A sum of squares for free fermions on an open chain of six sites

The c are fermion operators, and n = c†c. There are N particles. Enclose the lowest eigenvalue E₀ of
  (a) H = 3n₂ + 2n₃ + 2n₄ + 3n₅ − (c†₁c₂ + 3c†₂c₃ + c†₃c₄ + 3c†₄c₅ + c†₅c₆ + h.c.); N = 3
  (b) H = 2n₁ + 2n₆ − (c†₁c₂ + c†₂c₃ + c†₃c₄ + c†₄c₅ + c†₅c₆ + h.c.); N = 2

Bounds are rounded outwards (lower ones down, upper ones up). Unless stated otherwise, percentages come from the rounded numbers as printed.

(a) The aim is to write the energy as a constant plus squares A†A, whose means cannot be negative. H is unchanged by complex conjugation and the site permutation (1 6)(2 5)(3 4). Average the ground state over the group that these generate, and write ≃ between operators that then have equal means. Then H ≃ 6n₂ + 4n₃ − 4c†₁c₂ − 12c†₂c₃ − 2c†₃c₄. Take
  A₁ = 2c₁ − 9c₂ + 8c₃ − c₄
    A₁†A₁ = 4n₁ + 81n₂ + 64n₃ + n₄ − (18c†₁c₂ − 16c†₁c₃ + 2c†₁c₄ + 72c†₂c₃ − 9c†₂c₄ + 8c†₃c₄ + h.c.) ≃ 4n₁ + 81n₂ + 65n₃ − 36c†₁c₂ + 32c†₁c₃ − 4c†₁c₄ − 144c†₂c₃ + 18c†₂c₄ − 16c†₃c₄
  A₂ = 2c†₂ + 3c†₃ + 8c†₄ + 6c†₅ + 8c†₆
    A₂†A₂ = 177 − 4n₂ − 9n₃ − 64n₄ − 36n₅ − 64n₆ − (6c†₂c₃ + 16c†₂c₄ + 12c†₂c₅ + 16c†₂c₆ + 24c†₃c₄ + 18c†₃c₅ + 24c†₃c₆ + 48c†₄c₅ + 64c†₄c₆ + 48c†₅c₆ + h.c.) ≃ 177 − 64n₁ − 40n₂ − 73n₃ − 96c†₁c₂ − 128c†₁c₃ − 48c†₁c₄ − 32c†₁c₅ − 108c†₂c₃ − 68c†₂c₄ − 24c†₂c₅ − 48c†₃c₄
  A₃ = c†₂ + 2c†₃ − 2c†₆
    A₃†A₃ = 9 − n₂ − 4n₃ − 4n₆ − (2c†₂c₃ − 2c†₂c₆ − 4c†₃c₆ + h.c.) ≃ 9 − 4n₁ − n₂ − 4n₃ + 8c†₁c₄ + 4c†₁c₅ − 4c†₂c₃
  (Σn − 3) ≃ −3 + 2n₁ + 2n₂ + 2n₃, whose mean is 0
Let W = 4A₁†A₁ + A₂†A₂ + 8A₃†A₃ + 42(Σn − 3), and compare it with the energy term by term:
operator | coefficient in W | in 60H
c†₁c₂ | 4·(−36) − 96 = −240 | −240
c†₂c₃ | 4·(−144) − 108 + 8·(−4) = −716 | −720
c†₃c₄ | 4·(−16) − 48 = −112 | −120
n₂ | 4·81 − 40 + 8·(−1) + 42·2 = 360 | 360
n₃ | 4·65 − 73 + 8·(−4) + 42·2 = 239 | 240
n₁ | 4·4 − 64 + 8·(−4) + 42·2 = 4 | 0
c†₁c₃ | 4·32 − 128 = 0 | 0
c†₁c₄ | 4·(−4) − 48 + 8·8 = 0 | 0
c†₂c₄ | 4·18 − 68 = 4 | 0
c†₂c₅ | −24 | 0
c†₁c₅ | −32 + 8·4 = 0 | 0
1 | 177 + 8·9 + 42·(−3) = 123 | 0
So 60H ≃ W − 123 − 4n₁ + n₃ − 4c†₂c₃ − 4c†₂c₄ + 24c†₂c₅ − 8c†₃c₄. As ⟨W⟩ ≥ 0 and products of n's have means in [0, 1] and the other terms in [−½, ½], E₀ ≥ (−123 − 4 − 2 − 2 − 12 − 4)/60 = −2.45.

For an upper bound, take the state (unnormalized; a ket lists its sites' occupations, and its own creation operators stand in the order of those sites):
  3|110100⟩ + 3|110010⟩ + 4|110001⟩ + 4|101100⟩ + 4|101010⟩ + 6|101001⟩ + 6|100101⟩ + 4|100011⟩ + 4|010101⟩ + 3|010011⟩ + 4|001101⟩ + 3|001011⟩ on sites 1, 2, 3, 4, 5 and 6, with ⟨c†₁c₂⟩ = ⟨c†₃c₄⟩ = ⟨c†₅c₆⟩ = 3/17, ⟨c†₂c₃⟩ = ⟨c†₄c₅⟩ = 73/204, ⟨n₂⟩ = ⟨n₅⟩ = 59/204, ⟨n₃⟩ = ⟨n₄⟩ = 31/68
This gives −6·(3/17) − 12·(73/204) = −91/17 from the hopping and 6·(59/204) + 4·(31/68) = 121/34 from the site terms. So ⟨H⟩ = −61/34 ≤ −1.7941.

Hence −2.45 ≤ E₀ ≤ −1.7941, a gap of 12% of the energy that the trial state gains by hopping (5.353). Numerically (uncertified) E₀ ≈ −2.0331, so the lower bound has 64% of the slack. Of the unrounded lower bound's slack in the ground state, in shares rounded to add up, the squares in turn hold 5%, 8%, 14%, and the leftover terms 73%.

(b) Average as before. Then H ≃ 4n₁ − 4c†₁c₂ − 4c†₂c₃ − 2c†₃c₄. Take
  A₁ = 2c₁ − 6c₂ + 7c₃ − 3c₄
    A₁†A₁ = 4n₁ + 36n₂ + 49n₃ + 9n₄ − (12c†₁c₂ − 14c†₁c₃ + 6c†₁c₄ + 42c†₂c₃ − 18c†₂c₄ + 21c†₃c₄ + h.c.) ≃ 4n₁ + 36n₂ + 58n₃ − 24c†₁c₂ + 28c†₁c₃ − 12c†₁c₄ − 84c†₂c₃ + 36c†₂c₄ − 42c†₃c₄
  A₂ = 13c₁ − 4c₂ + c₄
    A₂†A₂ = 169n₁ + 16n₂ + n₄ − (52c†₁c₂ − 13c†₁c₄ + 4c†₂c₄ + h.c.) ≃ 169n₁ + 16n₂ + n₃ − 104c†₁c₂ + 26c†₁c₄ − 8c†₂c₄
  A₃ = c†₁ + 2c†₂ + 2c†₃ + c†₄
    A₃†A₃ = 10 − n₁ − 4n₂ − 4n₃ − n₄ − (2c†₁c₂ + 2c†₁c₃ + c†₁c₄ + 4c†₂c₃ + 2c†₂c₄ + 2c†₃c₄ + h.c.) ≃ 10 − n₁ − 4n₂ − 5n₃ − 4c†₁c₂ − 4c†₁c₃ − 2c†₁c₄ − 8c†₂c₃ − 4c†₂c₄ − 4c†₃c₄
  (Σn − 2) ≃ −2 + 2n₁ + 2n₂ + 2n₃, whose mean is 0
Let W = A₁†A₁ + A₂†A₂ + 7A₃†A₃ − 12(Σn − 2):
operator | in W | in 40H
c†₁c₂ | −24 − 104 + 7·(−4) = −156 | −160
c†₂c₃ | −84 + 7·(−8) = −140 | −160
c†₃c₄ | −42 + 7·(−4) = −70 | −80
n₁ | 4 + 169 + 7·(−1) − 12·2 = 142 | 160
c†₁c₃ | 28 + 7·(−4) = 0 | 0
c†₁c₄ | −12 + 26 + 7·(−2) = 0 | 0
n₂ | 36 + 16 + 7·(−4) − 12·2 = 0 | 0
c†₂c₄ | 36 − 8 + 7·(−4) = 0 | 0
n₃ | 58 + 1 + 7·(−5) − 12·2 = 0 | 0
1 | 7·10 − 12·(−2) = 94 | 0
So 40H ≃ W − 94 + 18n₁ − 4c†₁c₂ − 20c†₂c₃ − 10c†₃c₄. Thus E₀ ≥ (−94 − 2 − 10 − 5)/40 = −2.775.

For an upper bound, take the state:
  |101000⟩ + 2|100100⟩ + 2|100010⟩ + 3|011000⟩ + 6|010100⟩ + 6|010010⟩ + 2|010001⟩ + 5|001100⟩ + 6|001010⟩ + 2|001001⟩ + 3|000110⟩ + |000101⟩ on sites 1, 2, 3, 4, 5 and 6, with ⟨c†₁c₂⟩ = ⟨c†₅c₆⟩ = 27/169, ⟨c†₂c₃⟩ = ⟨c†₄c₅⟩ = 70/169, ⟨c†₃c₄⟩ = 40/169, ⟨n₁⟩ = ⟨n₆⟩ = 9/169
This gives −4·(27/169) − 4·(70/169) − 2·(40/169) = −36/13 from the hopping and 4·(9/169) = 36/169 from the site terms. So ⟨H⟩ = −432/169 ≤ −2.5562.

Hence −2.775 ≤ E₀ ≤ −2.5562, a gap of 7.9% of the energy that the trial state gains by hopping (2.769). Numerically E₀ ≈ −2.5790, so the lower bound has 90% of the slack. The squares hold under 1%, 2%, 13%, and the leftover terms 85%.